Cutting a ring of 12 sites into fragments: lower bounds in the attractive Hubbard model

The 12 sites have one orbital each, and the 12 bonds are 1–2–…–12 and 1–12. The Hamiltonian is H = −t Σ hᵢⱼ + U Σ nᵢ↑nᵢ↓, where hᵢⱼ = Σσ (c†ᵢσ cⱼσ + h.c.) hops along a bond. Here t = 1 and U = −2, so energies are in units of t.

We bound E₀, the lowest energy of this finite lattice model with 10 electrons, using interacting pieces of at most four sites.

Bounds are rounded outwards (lower ones down, upper ones up, after a tiny safety margin that can shift even round values). Gaps and percentages come from the printed numbers.

From above, the best determinant found gives −19.094 and a Lanczos vector of spin 0 over 627,264 determinants gives E₀ ≤ −19.895, with a hopping energy of −14.1. For a lower bound, put xᵢ = nᵢ − 1 and qᵢ = xᵢ²/2. Since Σxᵢ = −2, the on-site terms equal −2Σqᵢ + 2, and any multiple μ(Σxᵢ + 2) can be subtracted. If H is cut into pieces, E₀ is at least the sum of their lowest eigenvalues, each taken over all electron numbers N and spins S (Anderson's bound).

Start with the bonds. Each term is shared equally among those of the 12 pieces that contain it. Here μ = −1.8, which leaves a constant of 5.6. Like pieces share a row.

piece | how many | N, S | energy ≥
−h₁₂ − (q₁ + q₂) + 0.9(x₁ + x₂) | 12 | 0, 0 | −2.801

So E₀ ≥ 5.6 − 12×2.801 = −28.012.

The next table tunes the shares, then adds a free-electron piece that spans the whole graph (its minimum is −Σ|one-electron levels|), and then lets overlapping pieces trade terms Sᵢ·Sⱼ, xᵢxⱼ and longer hops that cancel in the sum. Each entry has its own tuned μ.

pieces | how many | sites in each | equal | tuned | free piece | trades | gap/hopping energy | seconds
bonds | 12 | 2 | −25.62 | −25.62 | −23.26 | −23.26 | 24% | 0.1
stars (a site and its neighbours) | 12 | 3 | −22.62 | −21.87 | −21.66 | −21.06 | 8.3% | 0.1
connected sets of four | 12 | 4 | −21.65 | −20.89 | −20.89 | −20.53 | 4.5% | 0.2

For the connected sets of four, the three steps remove 43%, 0% and 21% of the equal shares' gap.

Here is a whole certificate on the connected sets of four, with the shares from the column “trades” rounded. Here μ = −0.45, which leaves a constant of 2.9. Copies are images under the symmetries of H. A piece's slack is its mean in the symmetry-averaged trial state less its bound.

piece | copies | N, S | energy ≥ | slack
−0.26(h₁₂ + h₃₄) + 0.04(h₁₃ + h₂₄) − 0.09h₁₄ − 0.39h₂₃ + 0.02(q₁ + q₄) − 1.02(q₂ + q₃) + 0.01(x₁ + x₄) + 0.13(x₂ + x₃) − 0.04(x₁x₂ + x₃x₄) + 0.08x₂x₃ − 0.13(S₁·S₂ + S₃·S₄) + 0.26S₂·S₃ | 12 | 2, 0 | −1.766 | 0.050
−0.09(h₁₂ + h₁,₁₂ + h₂₃ + h₃₄ + h₄₅ + h₅₆ + h₆₇ + h₇₈ + h₈₉ + h₉,₁₀ + h₁₀,₁₁ + h₁₁,₁₂) − 0.08(h₁₃ + h₁,₁₁ + h₂₄ + h₂,₁₂ + h₃₅ + h₄₆ + h₅₇ + h₆₈ + h₇₉ + h₈,₁₀ + h₉,₁₁ + h₁₀,₁₂) + 0.09(h₁₄ + h₁,₁₀ + h₂₅ + h₂,₁₁ + h₃₆ + h₃,₁₂ + h₄₇ + h₅₈ + h₆₉ + h₇,₁₀ + h₈,₁₁ + h₉,₁₂) + 0.17(x₁ + x₂ + x₃ + x₄ + x₅ + x₆ + x₇ + x₈ + x₉ + x₁₀ + x₁₁ + x₁₂) | 1 | free | −2.384 | 0.174

So E₀ ≥ 2.9 − 12×1.766 − 2.384 = −20.676. The slacks of all copies add up to 0.774, which is this certificate's gap up to rounding, and 78% of that lies in the piece on {1, 2, 3, 4} and its images. The best entry in the table of all the cuts gives −20.53 ≤ E₀ ≤ −19.895.